Contact forces on a line: energy bounds for AAABC with masses 4 : 1 : 4

Particles on a continuous line, at zero total momentum, have H = Σpᵢ²/2mᵢ − Σgᵢⱼ δ(xᵢ − xⱼ), with ħ = 1, masses m_A = 4, m_B = 1 and m_C = 4, and couplings g_AA = 1, g_AB = 1, g_AC = 1 and g_BC = 2. Like particles are bosons. Bound the bottom E of the spectrum of AAABC, and test its stability.

Bounds given as decimals are rounded outwards (lower ones down, upper ones up), and decimal values of ε down. Percentages come from the printed numbers.

Pairs. If the kinetic energy is shared out as Σaᵢⱼpᵢⱼ², with pᵢⱼ conjugate to xᵢ − xⱼ, each attractive pair contributes at least −g²/4a. With μ the reduced mass, the naive a = 1/(8μ) drops the pairs' overall motion, and Hall and Post's a = (mᵢ + mⱼ)/(2μΣm) does not. Their optimized version also mixes spectators' momenta into each pᵢⱼ (particles are numbered alphabetically). Percentages are gaps to the best upper bound, relative to its size.
The attractive pairs AA, AB, AC and BC get a = (1/16, 5/32, 1/16, 5/32) and E ≥ 3 × (−4) + 3 × (−8/5) + 3 × (−4) − 32/5 = −176/5 (105%), or a = (2/17, 25/136, 2/17, 25/136) and E ≥ 3 × (−17/8) + 3 × (−34/25) + 3 × (−17/8) − 136/25 ≥ −22.27 (30%). With p₁₂ = (p₁ − p₂)/2, p₁₄ = (p₁ − p₄)/2 + (1/4)(p₂ + p₃) + (25/112)p₅, p₁₅ = (p₁ − p₅)/2 − (1/54)(p₂ + p₃) − (2/27)p₄ and p₄₅ = (p₄ − p₅)/2 − (29/104)(p₁ + p₂ + p₃), the shares can be a = (0.1126, 0.1610, 0.1133, 0.3105), rounded down, and E ≥ −21.16 (23%).

Orderings. Cut space into the orderings of the particles, and split each contact's g into shares y and y′ for the two orderings that meet there. In one ordering, give the particles numbers u that step up by y from left to right. Completing the squares |∂ᵢΨ + 2mᵢuᵢΨ|², with Σmu shifted to 0, absorbs those shares and leaves the energy ε = −2[Σmu² − (Σmu)²/Σm], so E ≥ min ε. One choice is y = g/2. Another is Barta's, 2mᵢuᵢ = −∂ᵢ ln ψ for ψ = exp(−Σκᵢⱼ|xᵢ − xⱼ|) with κ = μg, and then ε is ψ's local energy. Mirror images are counted together.
Here κ = 2 (AA), 4/5 (AB), 2 (AC) and 8/5 (BC).
ordering | ε for y = g/2 | 2mu from ψ | its ε
AAABC | −484/17 | −34/5, −14/5, 6/5, 4/5, 38/5 | −362/25
AAACB | −268/17 | −34/5, −14/5, 6/5, 22/5, 4 | −434/25
AABAC | −20 | −34/5, −14/5, −4/5, 14/5, 38/5 | −382/25
AABCA | −580/17 | −34/5, −14/5, −4/5, 18/5, 34/5 | −362/25
AACAB | −220/17 | −34/5, −14/5, 2/5, 26/5, 4 | −454/25
AACBA | −508/17 | −34/5, −14/5, 2/5, 12/5, 34/5 | −386/25
ABAAC | −310/17 | −34/5, −12/5, −6/5, 14/5, 38/5 | −426/25
ABACA | −310/17 | −34/5, −12/5, −6/5, 18/5, 34/5 | −406/25
ACAAB | −220/17 | −34/5, −18/5, 6/5, 26/5, 4 | −474/25
BAAAC | −220/17 | −4, −26/5, −6/5, 14/5, 38/5 | −494/25
Halving is limited by AABCA, where u = (0, 1/2, 1, 2, 5/2) and E ≥ −2[43 − 21²/17] = −580/17 (99%). Barta's choice is limited by BAAAC, and gives E ≥ −494/25 (15%).

Best shares. Maximizing min ε, with y + y′ ≥ g at each contact, is a convex problem, whose solution is rounded here. The last column compares its multipliers with the orderings' probabilities in the best one-term trial state shown below, each rounded so that they add up to 1.
ordering | y | ε | probability
AAABC | 0.5, 0.5, 0.295, 0.669 | −17.21 | 0.071 / 0.082
AAACB | 0.5, 0.5, 0.445, 1.331 | −17.19 | 0.158 / 0.156
AABAC | 0.5, 0.101, 0.705, 0.59 | −17.20 | 0.060 / 0.066
AABCA | 0.5, 0.036, 0.889, 0.41 | −17.22 | 0.064 / 0.074
AACAB | 0.5, 0.45, 0.555, 1.208 | −17.22 | 0.151 / 0.142
AACBA | 0.5, 0.423, 1.111, −0.208 | −17.19 | 0.074 / 0.084
ABAAC | −0.11, 0.899, 0.5, 0.572 | −17.21 | 0.066 / 0.069
ABACA | −0.161, 0.964, 0.577, 0.428 | −17.22 | 0.071 / 0.077
ACAAB | 0.451, 0.55, 0.5, 1.161 | −17.20 | 0.146 / 0.132
BAAAC | 1.11, 0.5, 0.5, 0.549 | −17.21 | 0.139 / 0.118
So E ≥ −17.22, and with six decimals in y, E ≥ −17.201 (0.19%, 0.1 s).

Upper bounds. The state exp(−Σ c × gap between neighbours) is continuous if each rate c depends only on the two groups that the gap separates, and an ordering then has weight Π1/c, as does its mirror image.
Barta's ψ has c = 34/5 (A|AABC), 4 (B|AAAC), 38/5 (C|AAAB), 48/5 (AA|ABC), 46/5 (AB|AAC), 52/5 (AC|AAB) and 42/5 (BC|AAA), and the weighted mean of its ε gives E ≤ −17.10. A sum of six such terms gives −17.168 (9.0 s).

Result. The same method bounds the fragments, whose energies are the break-up thresholds. For the whole cluster, −17.201 ≤ E ≤ −17.168. The thresholds obey E(AAAC) ≥ −10.000, E(AABC) ≥ −8.784, E(AAAB) ≥ −6.814 and E(AAA) + E(BC) ≥ −5.600, and the rest are no lower than the last, so AAABC is stable by at least 7.1.